Weighted Anderson clusters for a spin-½ Heisenberg strip with four sites, one triangle, one square and one pendant spin per cell

Each cell n ∈ ℤ has spins aₙ, bₙ, cₙ and dₙ of length ½ (ħ = 1), and

H = Σₙ [aₙ·bₙ + aₙ·cₙ + bₙ·cₙ + bₙ·bₙ₊₁ + cₙ·dₙ + cₙ·aₙ₊₁].

Bound the ground-state energy per cell, e, by sharing each coupling among its copies in a finite cluster, equally and then optimally.

Gaps come from the printed, rounded bounds.

If the translates of K add up to H, then e is at least K's lowest level. All bounds are verified and rounded outwards. On the consecutive sites a₁, b₁, c₁, d₁, a₂, b₂ (written a₁…b₂), equal shares give

K = (1/2) (a₁·b₁ + a₂·b₂) + a₁·c₁ + b₁·c₁ + b₁·b₂ + c₁·d₁ + c₁·a₂.

The sectors of K begin at −1.907 for total spin 0 (5 multiplets), −2.154 for 1 (9), −1.074 for 2 (5) and 1.5 for 3 (1). So e ≥ −2.154.

The lowest multiplet has ⟨a₁·b₁⟩ = 0.08 and ⟨a₂·b₂⟩ = −0.28. To first order, moving part of a positive coupling to a copy with a higher mean raises the level. Optimizing and rounding gives

K = 0.75 a₁·b₁ + 0.25 a₂·b₂ + a₁·c₁ + b₁·c₁ + b₁·b₂ + c₁·d₁ + c₁·a₂.

The sectors of K begin at −1.920 for total spin 0, −2.0984 for 1, −1.061 for 2 and 1.5 for 3. So e ≥ −2.099. This cluster's −2.098 in the table below uses the shares before rounding.

Matrix-product states of bond dimension χ give e ≤ −1.656 (χ = 2), −1.779 (χ = 4), −1.794 (χ = 8) and −1.801 (χ = 16 to 48). For 12 of the 29 clusters tried, picked by their results, the table has the lower bound with equal shares, that level's total spin, and the bound with optimized shares. A gap is the distance to −1.801 as a fraction of |e| ≈ 1.801.

cluster | spins | states | equal shares | total spin | gap | optimized | gap | time
a₁…b₂ | 6 | 64 | −2.154 | 1 | 20% | −2.098 | 16% | 0.03 s
a₁…c₂ | 7 | 128 | −2.168 | ½ | 20% | −2.090 | 16% | 0.06 s
a₁…d₂ | 8 | 256 | −2.178 | 1 | 21% | −2.085 | 16% | 0.08 s
b₁…b₃ | 9 | 512 | −2.149 | ½ | 19% | −1.908 | 5.9% | 0.1 s
a₁…b₃ | 10 | 1024 | −1.969 | 1 | 9.3% | −1.883 | 4.6% | 0.3 s
b₁…c₃ | 10 | 1024 | −2.033 | 1 | 13% | −1.904 | 5.7% | 0.2 s
c₁…d₃ | 10 | 1024 | −2.142 | 1 | 19% | −2.075 | 15% | 0.2 s
d₁…a₄ | 10 | 1024 | −2.058 | degenerate | 14% | −2.053 | 14% | 0.2 s
a₁…c₃ | 11 | 2048 | −1.980 | ½ | 9.9% | −1.881 | 4.4% | 0.3 s
c₁…b₄ | 12 | 4096 | −2.003 | 1 | 11% | −1.880 | 4.4% | 0.7 s
b₁…b₄ | 13 | 8192 | −1.998 | 3/2 | 11% | −1.856 | 3.1% | 1 s
a₁…b₄ | 14 | 16384 | −1.910 | 1 | 6.1% | −1.845 | 2.4% | 3 s

So −1.845 ≤ e ≤ −1.801. The lower bound comes from the row a₁…b₄, whose shares are listed below. Optimized, b₁…b₃ already beats the −1.910 of 14 spins with equal shares. The cluster c₁…d₃, which cuts a₁·c₁, b₁·c₁, b₁·b₂ on the left and b₃·b₄, c₃·a₄ on the right, leaves an optimized gap of 0.274, which is 3.3 times the 0.082 of a₁…b₃, which cuts b₀·b₁, c₀·a₁ on the left and a₃·c₃, b₃·c₃, b₃·b₄ on the right.

On a₁…b₄, the rounded shares below, listed from left to right, prove e ≥ −1.845. At the optimum, some state of the lowest level gives all copies of a term one mean. The means are uncertified.

term | copies' means at equal shares | new shares | common mean at the optimum | trial state
aₙ·bₙ | −0.42, −0.09, −0.20, −0.52 | 0.12, 0.45, 0.39, 0.04 | −0.259 | −0.339
aₙ·cₙ | −0.14, −0.24, −0.09 | 0.2, 0.46, 0.34 | −0.137 | −0.054
bₙ·cₙ | −0.06, −0.15, −0.22 | 0.17, 0.46, 0.37 | −0.146 | −0.155
bₙ·bₙ₊₁ | −0.47, −0.36, −0.39 | 0.28, 0.49, 0.23 | −0.399 | −0.334
cₙ·dₙ | −0.51, −0.46, −0.54 | 0.29, 0.46, 0.25 | −0.501 | −0.530
cₙ·aₙ₊₁ | −0.41, −0.42, −0.34 | 0.32, 0.46, 0.22 | −0.403 | −0.389

Periodic rings have the uncertified energies per cell −1.7421 for 3 cells (above [−1.845, −1.801]) and −1.8218 for 4 (inside).

With coupling J on cₙ·aₙ₊₁, the cluster a₁…b₂ has these rounded best shares. The upper bounds use χ ≤ 16.

J | equal-share bound | shares of aₙ·bₙ | e ≥ | e ≤
0.25 | −1.919 | 0.75, 0.25 | −1.859 | −1.646
0.5 | −1.980 | 0.75, 0.25 | −1.917 | −1.664
1.5 | −2.389 | 0.75, 0.25 | −2.351 | −2.035
2 | −2.668 | 0.75, 0.25 | −2.648 | −2.322